22 strictly correlated electrons in a dome-shaped dot

In the continuous plane, 22 electrons have a density ρ ∝ (1 − r²/4)^(3/2) for r < 2. Pairs at distance d repel with w = 1/d − 1/√(d² + 4). V is the least mean repulsion of any plan, a joint distribution of the 22 positions with density ρ.

Bounds on V are rounded outwards (lower ones down, upper ones up), and percentages come from the printed numbers unless stated otherwise.

A first bound uses only ∫r²ρ = 22·(8/7) = 176/7. As Σ_{i<j} d² = 22Σ|r_i|² − |Σr_i|², the mean d² of the 231 pairs is at most (2/21)·(176/7) ≈ 2.395, and since w is falling and convex in d², V is at least 231 times w at that d²: V ≥ 57.

Upper bounds. The mean number N(r) within r is 1, 2, … at r = 0.272, 0.387, 0.477, 0.555, 0.626, 0.692, 0.754, 0.813, 0.871, 0.928, 0.984, 1.04, 1.10, 1.15, 1.21, 1.27, 1.34, 1.41, 1.48, 1.57, 1.68. Cut ρ into 2200 thin annuli of equal weight, deal them into 100 equally likely configurations, optimize each one's angles and rotate it at random. Placing electrons at N(r) = t, 1 + t, 2 + t, … for 0 < t < 1 gives V ≤ 109.250, the zigzag t, 2 − t, 2 + t, 4 − t, 4 + t, … gives 109.084, and annealing the deal gives 108.846 (21 s).

Lower bounds. Suppose w ≥ g = u(r) + u(r′) + Σ_{l≤L} K_l(r, r′) cos lθ at all radii and mutual angles θ, where each kernel K_l is positive semidefinite. Summed over all pairs and self-pairs, its term is a sum of squared multipole moments, which average at least those of ρ (zero for l > 0). So V ≥ 21∫ρu + ½∬ρρK₀ − ½Σ∫ρK_l(r, r). A semidefinite program finds g in 22 radial splines, and interval arithmetic checks it everywhere, lowering it slightly where needed. Gaps to the best plan are relative to its repulsion:
L | unknowns | V ≥ | gap | time | g at r = r′ = 0.98
0 | 253 | 48.589 | 55% | 6 s | 0.153
1 | 506 | 78.589 | 28% | 9 s | 0.309 + 0.259 cos θ
2 | 759 | 93.676 | 14% | 10 s | 0.428 + 0.442 cos θ + 0.167 cos 2θ
3 | 1012 | 101.280 | 7.0% | 10 s | 0.514 + 0.576 cos θ + 0.277 cos 2θ + 0.106 cos 3θ
4 | 1265 | 105.147 | 3.4% | 11 s | 0.576 + 0.671 cos θ + 0.358 cos 2θ + 0.173 cos 3θ + 0.063 cos 4θ
6 | 1771 | 108.080 | 0.70% | 17 s | 0.654 + 0.801 cos θ + 0.464 cos 2θ + 0.261 cos 3θ + 0.138 cos 4θ + 0.064 cos 5θ + 0.023 cos 6θ
8 | 2277 | 108.667 | 0.16% | 23 s | 0.691 + 0.863 cos θ + 0.518 cos 2θ + 0.307 cos 3θ + 0.177 cos 4θ + 0.096 cos 5θ + 0.047 cos 6θ + 0.020 cos 7θ + 0.006 cos 8θ
12 | 3289 | 108.704 | 0.13% | 45 s | 0.696 + 0.872 cos θ + 0.527 cos 2θ + 0.315 cos 3θ + 0.184 cos 4θ + 0.102 cos 5θ + 0.052 cos 6θ + 0.024 cos 7θ + 0.009 cos 8θ + 0.002 cos 9θ
Terms of g under 0.0005 in size are left out.

So 108.704 ≤ V ≤ 108.846. What follows is uncertified. In the best plan, multipole fluctuations account for 5% of the unrounded gap (l = 1), 4% (l = 2), 3% (l = 3), 5% (l = 4), 5% (l = 5) and 2% (l = 7). The rest is any other l, w − g on the plan's pairs, and discretization.

The bound's derivative approximates the Kantorovich potential v = δV/δρ; a trap −v would balance the repulsion. The last three columns are averages over the best plan, for an electron at r and for the count within r:
r | N(r) | ρ | v − v(1.8) | outward force | distance to nearest neighbour | count's variance
0.12 | 0.20 | 4.4 | 11.9 | 1.5 | 0.50 | 0.2
0.21 | 0.60 | 4.3 | 11.8 | 2.4 | 0.49 | 0.2
0.47 | 2.91 | 4.0 | 10.7 | 5.5 | 0.50 | 0.2
0.64 | 5.21 | 3.7 | 9.60 | 7.3 | 0.52 | 0.9
0.79 | 7.60 | 3.4 | 8.43 | 8.2 | 0.53 | 0.6
0.92 | 9.86 | 3.1 | 7.31 | 9.1 | 0.56 | 1.0
1 | 11.28 | 2.8 | 6.56 | 9.6 | 0.56 | 0.7
1.2 | 14.79 | 2.2 | 4.63 | 9.7 | 0.61 | 1.4
1.3 | 16.42 | 1.9 | 3.68 | 9.2 | 0.62 | 0.8
1.5 | 19.21 | 1.3 | 1.98 | 7.7 | 0.70 | 0.4
1.7 | 21.11 | 0.64 | 0.587 | 6.1 | 0.80 | 0.4
1.8 | 21.65 | 0.36 | 0 | 5.4 | 0.83 | 0.2

How closely the rounded series for g follow w at r = r′ = 0.98:
θ | w | L = 1 | L = 2 | L = 4 | L = 12
15° | 3.413 | 0.559 | 1.000 | 1.688 | 2.324
30° | 1.487 | 0.533 | 0.894 | 1.305 | 1.457
45° | 0.865 | 0.492 | 0.741 | 0.865 | 0.861
60° | 0.571 | 0.439 | 0.566 | 0.528 | 0.570
75° | 0.409 | 0.376 | 0.398 | 0.349 | 0.407
90° | 0.311 | 0.309 | 0.261 | 0.281 | 0.310
105° | 0.248 | 0.242 | 0.169 | 0.246 | 0.247
120° | 0.208 | 0.180 | 0.124 | 0.203 | 0.206
150° | 0.165 | 0.085 | 0.129 | 0.142 | 0.165
180° | 0.153 | 0.050 | 0.153 | 0.153 | 0.153

Each program's dual is a relaxed pair distribution. In any plan 22 + 2⟨Σ_{i<j} cos lθ⟩ is a mean square, but these distributions need to keep it nonnegative only for l ≤ L:
l | L = 1 | L = 2 | L = 4 | L = 12 | plan
1 | 0.05 | 0.3 | 0.1 | 0.1 | 0.1
2 | −431 | 0.3 | 0.9 | 0.3 | 0.2
3 | 83 | −418 | 1.4 | 2.3 | 1.4
4 | 458 | 99 | 1.5 | 5 | 5
5 | −77 | 59 | −361 | 1.5 | 1.7
6 | −386 | 420 | 123 | 2.0 | 4